Barta bounds for the 3dδ level of NH⁷⁺ at R = 1.2

An electron in ℝ³ has H = −½Δ − 7/r_A − 1/r_B in atomic units, with A and B fixed 1.2 apart. With ξ = (r_A+r_B)/1.2 and η = (r_B−r_A)/1.2, 3dδ is ρ²e^(2iφ)f(ξ)g(η), in cylindrical ρ and φ, where f has no node and g has no node. We enclose its energy E without any integral.

Bounds are rounded outwards (lower ones down, upper ones up). Gaps come from the printed bounds.

The atomic ψ = ρ²e^(2iφ)exp(−(7/3)r_A) has Hψ/ψ = −49/18 − 1/r_B, which has no floor. With both cusps, ρ²e^(2iφ)exp(−(7/3)r_A − (1/3)r_B) has Hψ/ψ = −25/9 − (7/9)cos θ, where AB subtends θ at the electron, so −32/9 ≤ E ≤ −2.

For E = −(25/18)p², 2r_Ar_B(H−E) acts on fg as the sum of
X = −(ξ²−1)∂² − 6ξ∂ + p²(ξ²−1) − 9.6ξ and Y = −(1−η²)∂² + 6η∂ + p²(1−η²) − 7.2η.
X's lowest eigenvalue α and Y's lowest β grow with p and cancel at 3dδ, so α + β ≥ 0 at some p proves E ≥ −(25/18)p². By Barta's inequality they lie within the ranges of Xf/f and Yg/g for positive trial functions.

From below, take p = 1.55, t = (ξ−1)/(ξ+1) in [0,1), and f = (ξ+1)^(0.1) e^(−1.55ξ)h(t). Then Xf/f has the term (3.1×3.1 − 9.6)ξ ≥ 0.01, and the rest is −0.61 − 0.21t − [t(1−t)²h″ + (3 − 8t − 1.2t²)h′]/h. Put h = exp(∫v dt) with v = 0.02. That makes the rest
−0.67 − 0.0504t + 0.0248t² − 0.0004t³,
which runs from −0.6700 at t = 0 to −0.6960 at 1. Adding the ξ term's 0.01, α ≥ −0.686.
Put g = exp(∫v dη) with v = 1.22 + 0.14η. Then Yg/g = 2.4025 − 7.2η − 2.4025η² − (1−η²)(1.6284 + 0.3416η + 0.0196η²) + 6η(1.22 + 0.14η)
= 0.7741 − 0.2216η + 0.0463η² + 0.3416η³ + 0.0196η⁴,
whose turning and end values are 0.7200 at η = −1, 0.8553 at −0.52, 0.7151 at 0.42 and 0.9600 at 1. So β ≥ 0.715, α + β ≥ 0.029, and E ≥ −(25/18)(1.55)² ≥ −3.337. Here and below, coefficients are shown rounded, but each step and value uses the exact ones.

From above, take p = 1.542, and f = (ξ+1)^(0.112) e^(−1.542ξ)h(t). Then Xf/f has the term (3.084×3.112 − 9.6)ξ ≤ −0.002592, and the rest is −0.6814 − 0.2365t − [t(1−t)²h″ + (3 − 7.944t − 1.224t²)h′]/h. Put h = exp(∫v dt) with v = 0.026. That makes the rest
−0.7594 − 0.0307t + 0.0332t² − 0.0007t³,
whose turning and end values are −0.7594 at t = 0, −0.7666 at 0.47 and −0.7576 at 1. Adding the ξ term's −0.002592, α ≤ −0.760.
Put g = exp(∫v dη) with v = 1.247 + 0.078η. Then Yg/g = 2.3778 − 7.2η − 2.3778η² − (1−η²)(1.6330 + 0.1945η + 0.0061η²) + 6η(1.247 + 0.078η)
= 0.7448 + 0.0875η − 0.2828η² + 0.1945η³ + 0.0061η⁴,
whose turning and end values are 0.1860 at η = −1, 0.7525 at 0.19, 0.7352 at 0.74 and 0.7500 at 1. So β ≤ 0.753, α + β ≤ −0.007, and E ≤ −(25/18)(1.542)² ≤ −3.3024.

At p = 1.55, α's floor −0.686 becomes −0.81 without the coefficient 0.02. At p = 1.55, β's floor 0.715 becomes −6.36 without the coefficient 1.22 and −0.12 without the coefficient 0.14. Without (ξ+1)^(0.1), Xf/f would fall like −0.3ξ and give no bound.

Tuning p and the polynomials in the two exponents, of the listed degrees in t and η, gives these bounds on E. It starts from a fit to the finite-difference results below. The slack is how far the floors lie under α and β at the true p.
degrees | lower | upper | gap/(−E) | slack under α, β | time
0, 0 | −7.56 | −1.66 | 178% | 0.1, 8 | 4 ms
0, 1 | −3.56 | −3.26 | 9.1% | 0.1, 0.7 | 30 ms
1, 2 | −3.323 | −3.305 | 0.54% | 0.0005, 0.04 | 80 ms
1, 3 | −3.3134 | −3.3097 | 0.11% | 0.0005, 0.005 | 70 ms
2, 4 | −3.31192 | −3.31180 | 0.0036% | 1×10⁻⁵, 0.0002 | 80 ms
3, 6 | −3.3118522 | −3.3118511 | 3.3×10⁻⁵% | <10⁻⁶, 1×10⁻⁶ | 0.1 s

Finite differences, uncertified, give E ≈ −3.31185 and α = −β ≈ −0.7414. At degree 2, the best Yg/g touches its floor at −1.00 (weight 0.09) and 0.44 (weight 0.91), the weights being the Lagrange multipliers of the search for the highest floor. As a distribution these have ⟨η⟩ = 0.31 and ⟨η²⟩ = 0.27, against the true 0.33 and 0.22.